Do 5dσ and 5gσ cross in FBe¹²⁺?

An electron in ℝ³ has H = −½Δ − 9/r_A − 4/r_B in atomic units, with A and B fixed R apart. In ξ = (r_A+r_B)/R and η = (r_B−r_A)/R, the level 5dσ has axial angular momentum m = 0, 2 nodes in ξ and 2 nodes in η, and 5gσ has m = 0, no node in ξ and 4 nodes in η (the names are those of the united atom). Are their energies E(R) ever equal?

Bounds are rounded outwards (lower ones down, upper ones up). The column "apart by at least" and the percentage come from the printed bounds.

5dσ starts from charge 13's 5d as −169/50 − 0.9271R². 3sσ, 4pσ and 5dσ never cross, so at large R they end at −9/2 (n = 3 on A), −81/32 (n = 4 on A) and −81/50 (n = 5 on A), 5dσ with parabolic numbers n₁ = 2, n₂ = 2. There it is about −81/50 − 4/R.
5gσ starts from charge 13's 5g as −169/50 − 0.1405R². 1sσ, 2pσ, 3dσ, 4fσ and 5gσ never cross, so at large R they end at −81/2 (n = 1 on A), −81/8 (n = 2 on A), −8 (n = 1 on B), −9/2 (n = 3 on A) and −81/32 (n = 4 on A), 5gσ with parabolic numbers n₁ = 0, n₂ = 3. There it is about −81/32 − 4/R − 8/R².
These series put 5dσ lower at small R and 5gσ lower at large R.

With E = −2p²/R², 2r_Ar_B(H−E) is the sum of X = −∂(ξ²−1)∂ + p²(ξ²−1) − 13Rξ on ξ > 1 and Y = −∂(1−η²)∂ + p²(1−η²) − 5Rη on |η| < 1. 5dσ pairs X's third eigenvalue α with Y's third β, and 5gσ the lowest with the fifth. As α + β grows with p and vanishes at the level, a level is above a trial energy exactly when its α + β > 0 there. On Laguerre and Legendre series, X and Y are diagonal plus a sum of squares. Dropping the squares beyond a cut gives exact floors under α and β, and zeroing the coefficients beyond it gives ceilings.
At R = 1 and p = 1.35, 5dσ has α ≤ −8.1 and β ≤ 7.5, so α + β ≤ −0.6; 5gσ has α ≥ −20.5 and β ≥ 21.0, so α + β ≥ 0.5. So 5dσ < −2(1.35/1)² < 5gσ.
At R = 1.5 and p = 2.05, 5dσ has α ≥ −8.4 and β ≥ 9.2, so α + β ≥ 0.8; 5gσ has α ≤ −22.8 and β ≤ 22.5, so α + β ≤ −0.3. So 5gσ < −2(2.05/1.5)² < 5dσ.
Hence they cross between 1 and 1.5. At 1.5, cuts at N Laguerre and L Legendre terms give:
N | L | 5gσ | 5dσ | apart by at least | time
4 | 6 | [−4.19, −3.77] | [−3.61, −3.57] | 0.16 | 20 ms
4 | 8 | [−3.833, −3.828] | [−3.594, −3.571] | 0.234 | 20 ms
5 | 8 | [−3.833, −3.828] | [−3.587, −3.586] | 0.241 | 20 ms

Bisecting [1, 1.5], with cuts that enclose each level to 1/30 of their difference before rounding:
R | 5dσ | 5gσ | lower | N, L (each the larger of the two levels')
1.2 | [−3.75, −3.74] | [−3.63, −3.62] | 5dσ | 5, 8
1.4 | [−3.65, −3.64] | [−3.76, −3.75] | 5gσ | 5, 8
1.3 | [−3.6931, −3.6928] | [−3.6841, −3.6840] | 5dσ | 5, 9
1.35 | [−3.668, −3.667] | [−3.717, −3.715] | 5gσ | 5, 9
1.32 | [−3.683, −3.682] | [−3.697, −3.696] | 5gσ | 5, 9
1.31 | [−3.6878, −3.6877] | [−3.6903, −3.6902] | 5gσ | 5, 9
1.305 | [−3.6904, −3.6902] | [−3.6872, −3.6871] | 5dσ | 5, 9
1.308 | [−3.68878, −3.68877] | [−3.68898, −3.68897] | 5gσ | 6, 10
A crossing lies in [1.305, 1.308], a range of 0.23%. The product RE falls as R grows, by the virial theorem, so the energy there is between 1.308×(−3.6888)/1.305 ≥ −3.698 and 1.305×(−3.6903)/1.308 ≤ −3.681, using long cuts for 5dσ's floor at 1.308 and its ceiling at 1.305.

There, uncertified, 5dσ has kinetic energy 3.02, ⟨ξ⟩ = 2.25 and ⟨η⟩ = −0.34 in its eigenfunctions of X and Y, and 5gσ has 4.50, 2.35 and −0.08, so the slopes differ by 1.48/1.31 ≈ 1.1. Both have m = 0, yet the non-crossing rule fails, because α is a further conserved quantity: about −8.49 for 5dσ and −21.8 for 5gσ.

Since RE falls, on a stretch [x, y] the difference 5dσ − 5gσ is at least (y × 5dσ's floor at y − x × 5gσ's ceiling at x)/y:
on [2.11, 3], (2.11×4.5 − 3×2.9)/3 ≥ 0.265;
on [1.81, 2.11], (1.81×4.1 − 2.11×3.3)/2.11 ≥ 0.217;
on [1.65, 1.81], (1.65×3.97 − 1.81×3.42)/1.81 ≥ 0.199;
on [1.55, 1.65], (1.55×3.87 − 1.65×3.51)/1.65 ≥ 0.125;
on [1.5, 1.55], (1.5×3.82 − 1.55×3.56)/1.55 ≥ 0.136.
That excludes a crossing from 1.5 to 3.